Which excitation classes a density-matrix bound needs: H₂NSH with N–H at 1.7 Å, (8e, 8o)

The model geometry is Cs, with these bond lengths in Å: N–S 1.70; N–H1, N–H2 1.01; S–H3 1.35. Angles: H1–N–S 113°, H3–S–N 98°. Dihedral: H1–N–S–H3 116°. From there N–H1 and N–H2 are set to 1.7 Å, the pieces moving rigidly. H is the Coulomb Hamiltonian of 8 electrons in the 8 natural orbitals of a ¹A′ CASSCF/def2-SVP solution, with 9 inner orbitals (7 a′, 2 a″) kept full. This finite model is defined by its integrals in double precision, and its lower bounds say nothing about the continuum.

Orbitals (Cs labels; main atomic weights):
1 (a′): σ(S–H3); S 3p 54%, H3 1s 40%
2 (a′): σ(N–S); N 2p 53%, S 3p 41%
3 (a′): σ(N–H); N 2p 57%, H1/H2 1s 37%
4 (a″): σ(N–H); H1/H2 1s 51%, N 2p 48%
5 (a′): σ*(N–H); H1/H2 1s 59%, N 2p 31%
6 (a″): σ*(N–H); H1/H2 1s 49%, N 2p 48%
7 (a′): σ*(N–S); S 3p 45%, N 2p 34%
8 (a′): σ*(S–H3); H3 1s 50%, S 3p 38%

The determinant Φ with occupations |22220000⟩ lies at −453.2405 hartree. E is H's lowest singlet eigenvalue, in millihartree (mEh) from there, and −E will be called the correlation energy. If operators are sorted by whether each index is filled or empty in Φ, which classes tighten the lower bound?

Energy bounds are rounded outwards (lower ones down, upper ones up). The gaps and percentages that follow come from the printed numbers.

⟨H⟩ is linear in the one- and two-electron density matrices (the moments), so its minimum under conditions that every state obeys is a lower bound, here certified in interval arithmetic. The minimizing moments are called the optimum. With annihilators a, occupations n = a†a and their total N, ⟨B†B⟩ ≥ 0 for any linear combination B of monomials aa (D), a†a† (Q) or a†a (G). For aaa (T1) or a†aa (T2), the three-electron terms cancel in ⟨B†B + BB†⟩ ≥ 0. The moments are spin-invariant, and obey the sum rules ⟨X(N − 8)⟩ = ⟨XS_z⟩ = 0 for X = 1 or a†a.

Full CI (924 ¹A′ functions) gives a state Ψ with the leading weights |22220000⟩ 0.806, |22111100⟩ 0.067, |22022000⟩ 0.038, |22200200⟩ 0.027, |22202000⟩ 0.016, |20220020⟩ 0.0088 and occupations 1.977, 1.964, 1.822, 1.821, 0.203, 0.154, 0.035, 0.023. Ψ proves E ≤ −174.184 and is numerically exact, so a lower bound's gap to that is its own slack. DQG gives E ≥ −188.31 in 0.2 s, a gap of 14.126 mEh, or 8.1% of the correlation energy.

Write o for an annihilator on the filled orbitals 1, 2, 3 and 4, and v for one on the empty 5, 6, 7 and 8. The column Φ has ⟨B†B⟩, or ⟨B†B + BB†⟩, in Φ for a monomial B on distinct spin orbitals. Moments are uncertified. Barring one class of monomials from the B of DQG gives:
class | monomials | Φ | E ≥ without it | factor on the gap
oo (D) | C(8,2) = 28 | 1 | −192.79 | ×1.32
ov (D) | 8×8 = 64 | 0 | −191.44 | ×1.22
vv (D) | C(8,2) = 28 | 0 | −193.05 | ×1.34
o†o† (Q) | C(8,2) = 28 | 0 | −191.98 | ×1.26
o†v† (Q) | 8×8 = 64 | 0 | −190.05 | ×1.12
v†v† (Q) | C(8,2) = 28 | 1 | −191.75 | ×1.24
o†o (G) | 8×8 = 64 | 0 | −481 | ×21.7
o†v (G) | 8×8 = 64 | 0 | −686 | ×36.2
v†o (G) | 8×8 = 64 | 1 | −662 | ×34.5
v†v (G) | 8×8 = 64 | 0 | −522 | ×24.6

Without vv, the optimum violates D, for example on orbitals 3 [σ(N–H)], 5 [σ*(N–H)] and 7 [σ*(N–S)]. Take B₁ = a₃↓a₃↑, B₂ = a₅↓a₅↑ and B₃ = a₇↓a₇↑.
rounded mean of | Ψ | optimum
B₁†B₁ = n₃↑n₃↓ | 0.873 | 0.873
B₂†B₂ = n₅↑n₅↓ | 0.064 | 0.056
B₃†B₃ = n₇↑n₇↓ | 0.012 | 0.015
B₁†B₂ = a†₃↑a†₃↓a₅↓a₅↑ | −0.195 | −0.224
B₁†B₃ = a†₃↑a†₃↓a₇↓a₇↑ | −0.006 | −0.057
B₂†B₃ = a†₅↑a†₅↓a₇↓a₇↑ | 0.003 | −0.015
For B = B₁ + 3B₂ + 2B₃, the last column gives ⟨B†B⟩ = 0.873 + 9×0.056 + 4×0.015 − 6×0.224 − 4×0.057 − 12×0.015 = −0.315, against 0.339 in Ψ.

Without o†o†, the optimum violates Q, for example on orbitals 3 [σ(N–H)] and 5 [σ*(N–H)]. Take B₁ = a†₅↑a†₅↓ and B₂ = a†₃↑a†₃↓.
rounded mean of | Ψ | optimum
B₁†B₁ = (1−n₅↑)(1−n₅↓) = 1 − n₅↑ − n₅↓ + n₅↑n₅↓ | 0.860 | 0.858
B₂†B₂ = (1−n₃↑)(1−n₃↓) = 1 − n₃↑ − n₃↓ + n₃↑n₃↓ | 0.051 | 0.045
B₁†B₂ = a₅↓a₅↑a†₃↑a†₃↓ = a†₃↑a†₃↓a₅↓a₅↑ | −0.195 | −0.218
In the last column the cross term's size exceeds the Cauchy–Schwarz limit √(0.858×0.045) = 0.196. For B = B₁ + 4B₂, ⟨B†B⟩ = 0.858 + 16×0.045 − 8×0.218 = −0.166, against 0.116 in Ψ.

Without o†v, the optimum violates G, for example on orbitals 3, 4 [σ(N–H)] and 5, 6 [σ*(N–H)]. Take B₁ = a†₆↓a₄↓, B₂ = a†₅↓a₃↓ and B₃ = a†₄↑a₆↑.
rounded mean of | Ψ | optimum
B₁†B₁ = n₄↓(1−n₆↓) = n₄↓ − n₄↓n₆↓ | 0.889 | 0.805
B₂†B₂ = n₃↓(1−n₅↓) = n₃↓ − n₃↓n₅↓ | 0.876 | 0.801
B₃†B₃ = (1−n₄↑)n₆↑ = n₆↑ − n₄↑n₆↑ | 0.056 | 0.186
B₁†B₂ = a†₄↓a₆↓a†₅↓a₃↓ = −a†₄↓a†₅↓a₆↓a₃↓ | −0.050 | 0.001
B₁†B₃ = a†₄↓a₆↓a†₄↑a₆↑ = a†₄↑a†₄↓a₆↓a₆↑ | −0.170 | −0.382
B₂†B₃ = a†₃↓a₅↓a†₄↑a₆↑ = a†₃↓a†₄↑a₆↑a₅↓ | 0.133 | 0.376
For B = B₁ − B₂ + 2B₃, the last column gives ⟨B†B⟩ = 0.805 + 0.801 + 4×0.186 − 2×0.001 − 4×0.382 − 4×0.376 = −0.684, against 0.877 in Ψ.

Now add one three-index class to DQG. An eigenvalue is the least value of a condition's mean square over B with coefficients of norm 1, here at the DQG optimum (– if above −10⁻⁵).
class | monomials | Φ | eigenvalue | E ≥ | gap closed
ooo (T1) | C(8,3) = 56 | 1 | – | −188.31 | 0%
oov (T1) | C(8,2)×8 = 224 | 0 | −0.014 | −184.19 | 29%
ovv (T1) | 8×C(8,2) = 224 | 0 | −0.014 | −184.94 | 24%
vvv (T1) | C(8,3) = 56 | 1 | – | −188.31 | 0%
o†oo (T2) | 8×C(8,2) = 224 | 0 | −0.0057 | −188.15 | 1.1%
o†ov (T2) | 8×8×8 = 512 | 0 | −0.017 | −184.75 | 25%
o†vv (T2) | 8×C(8,2) = 224 | 1 | – | −188.31 | 0%
v†oo (T2) | 8×C(8,2) = 224 | 1 | – | −188.31 | 0%
v†ov (T2) | 8×8×8 = 512 | 0 | −0.011 | −184.61 | 26%
v†vv (T2) | 8×C(8,2) = 224 | 0 | −0.0029 | −188.18 | 0.9%

Within oov, the DQG optimum violates T1, for example on orbitals 3, 4 [σ(N–H)] and 5 [σ*(N–H)]. Take B₁ = a₅↑a₄↓a₄↑ and B₂ = a₅↑a₃↓a₃↑ (braces are anticommutators).
rounded mean of | Ψ | DQG
{B₁†, B₁} = n₄↑n₄↓n₅↑ + (1−n₄↑)(1−n₄↓)(1−n₅↑) = 1 − n₄↑ − n₄↓ − n₅↑ + n₄↑n₄↓ + n₄↑n₅↑ + n₄↓n₅↑ | 0.071 | 0.074
{B₂†, B₂} = n₃↑n₃↓n₅↑ + (1−n₃↑)(1−n₃↓)(1−n₅↑) | 0.021 | 0.003
{B₁†, B₂} = [n₅↑ + (1−n₅↑)]a†₄↑a†₄↓a₃↓a₃↑ = a†₄↑a†₄↓a₃↓a₃↑ | 0.035 | 0.035
In the last column the cross term's size exceeds the Cauchy–Schwarz limit √(0.074×0.003) = 0.015. For B = B₁ − 2B₂, ⟨B†B + BB†⟩ = 0.074 + 4×0.003 − 4×0.035 = −0.054, against 0.015 in Ψ. Alone, this 2×2 block gives E ≥ −188.00, closing 2.2% of the gap.

Two classes in the same B also bring their cross terms. The best six of the 21 pairs within T1 or T2:
pair | their separate shares | E ≥ | gap closed
oov with ovv | 29% and 24% | −181.30 | 50%
o†ov with v†ov | 25% and 26% | −181.47 | 48%
o†oo with v†ov | 1.1% and 26% | −181.91 | 45%
o†ov with v†vv | 25% and 0.9% | −181.96 | 45%
o†vv with v†ov | 0% and 26% | −182.49 | 41%
oov with vvv | 29% and 0% | −182.83 | 39%

Across oov and ovv, the DQG optimum violates T1, for example on orbitals 3, 4 [σ(N–H)] and 5, 6 [σ*(N–H)]. Take B₁ = a₅↓a₄↑a₃↑ and B₂ = a₆↓a₆↑a₄↑.
rounded mean of | Ψ | DQG
{B₁†, B₁} = n₃↑n₄↑n₅↓ + (1−n₃↑)(1−n₄↑)(1−n₅↓) = 1 − n₃↑ − n₄↑ − n₅↓ + n₃↑n₄↑ + n₃↑n₅↓ + n₄↑n₅↓ | 0.0029 | 0.0027
{B₂†, B₂} = n₄↑n₆↑n₆↓ + (1−n₄↑)(1−n₆↑)(1−n₆↓) | 0.0200 | 0.0023
{B₁†, B₂} = −[n₄↑ + (1−n₄↑)]a†₃↑a†₅↓a₆↓a₆↑ = −a†₃↑a†₅↓a₆↓a₆↑ | −0.0020 | −0.0045
In the last column the cross term's size exceeds the Cauchy–Schwarz limit √(0.0027×0.0023) = 0.0025. For B = B₁ + B₂, ⟨B†B + BB†⟩ = 0.0027 + 0.0023 − 2×0.0045 = −0.0040, against 0.0189 in Ψ. Alone, this 2×2 block gives E ≥ −188.29, closing 0.1% of the gap.

Across o†ov and v†ov, the DQG optimum violates T2, for example on orbitals 3, 4 [σ(N–H)] and 5, 6 [σ*(N–H)]. Take B₁ = a†₃↓a₅↑a₄↑, B₂ = a†₃↓a₆↑a₃↑ and B₃ = a†₆↓a₅↑a₃↑.
rounded mean of | Ψ | DQG
{B₁†, B₁} = (1−n₃↓)n₄↑n₅↑ + n₃↓(1−n₄↑)(1−n₅↑) = n₃↓ − n₃↓n₄↑ − n₃↓n₅↑ + n₄↑n₅↑ | 0.0704 | 0.0694
{B₂†, B₂} = n₃↑(1−n₃↓)n₆↑ + (1−n₃↑)n₃↓(1−n₆↑) | 0.0386 | 0.0422
{B₃†, B₃} = n₃↑n₅↑(1−n₆↓) + (1−n₃↑)(1−n₅↑)n₆↓ | 0.0213 | 0.0049
{B₁†, B₂} = [(1−n₃↓) + n₃↓]a†₄↑a†₅↑a₆↑a₃↑ = a†₄↑a†₅↑a₆↑a₃↑ | 0.0500 | 0.0542
{B₁†, B₃} = −[n₅↑ + (1−n₅↑)]a†₄↑a†₆↓a₃↓a₃↑ = −a†₄↑a†₆↓a₃↓a₃↑ | 0.0019 | 0.0004
{B₂†, B₃} = [n₃↑ + (1−n₃↑)]a†₆↑a†₆↓a₅↑a₃↓ = a†₆↑a†₆↓a₅↑a₃↓ | −0.0020 | −0.0045
For B = 2B₁ − 3B₂ − 2B₃, the last column gives ⟨B†B + BB†⟩ = 4×0.0694 + 9×0.0422 + 4×0.0049 − 12×0.0542 − 8×0.0004 − 12×0.0045 = −0.0306, against 0.0750 in Ψ. Alone, this 3×3 block gives E ≥ −188.27, closing 0.3% of the gap.

From the best pair, classes are added according to the eigenvalue that they expose at the last optimum.
added | eigenvalue | spin-adapted operators | E ≥ | gap over −E | DQG gap closed | seconds
oov, ovv | −0.016 | 176 | −181.30 | 4.1% | 50% | 0.4
ooo | −0.0053 | 200 | −179.57 | 3.1% | 62% | 0.4
o†ov | −0.0020 | 392 | −179.24 | 2.9% | 64% | 0.6
v†oo | −0.0014 | 480 | −178.81 | 2.7% | 67% | 0.7
v†vv | −0.0026 | 568 | −177.53 | 1.9% | 76% | 0.9
v†ov | −0.0026 | 760 | −176.30 | 1.2% | 85% | 2.0
o†oo | −0.00046 | 848 | −175.503 | 0.76% | 91% | 3.0
o†vv | −0.00033 | 936 | −175.005 | 0.47% | 94% | 3.7
vvv | not calculated | 960 | −174.984 | 0.46% | 94% | 3.6

With 18% of the operators, oov and ovv bring 53% of what all of T1 and T2 bring.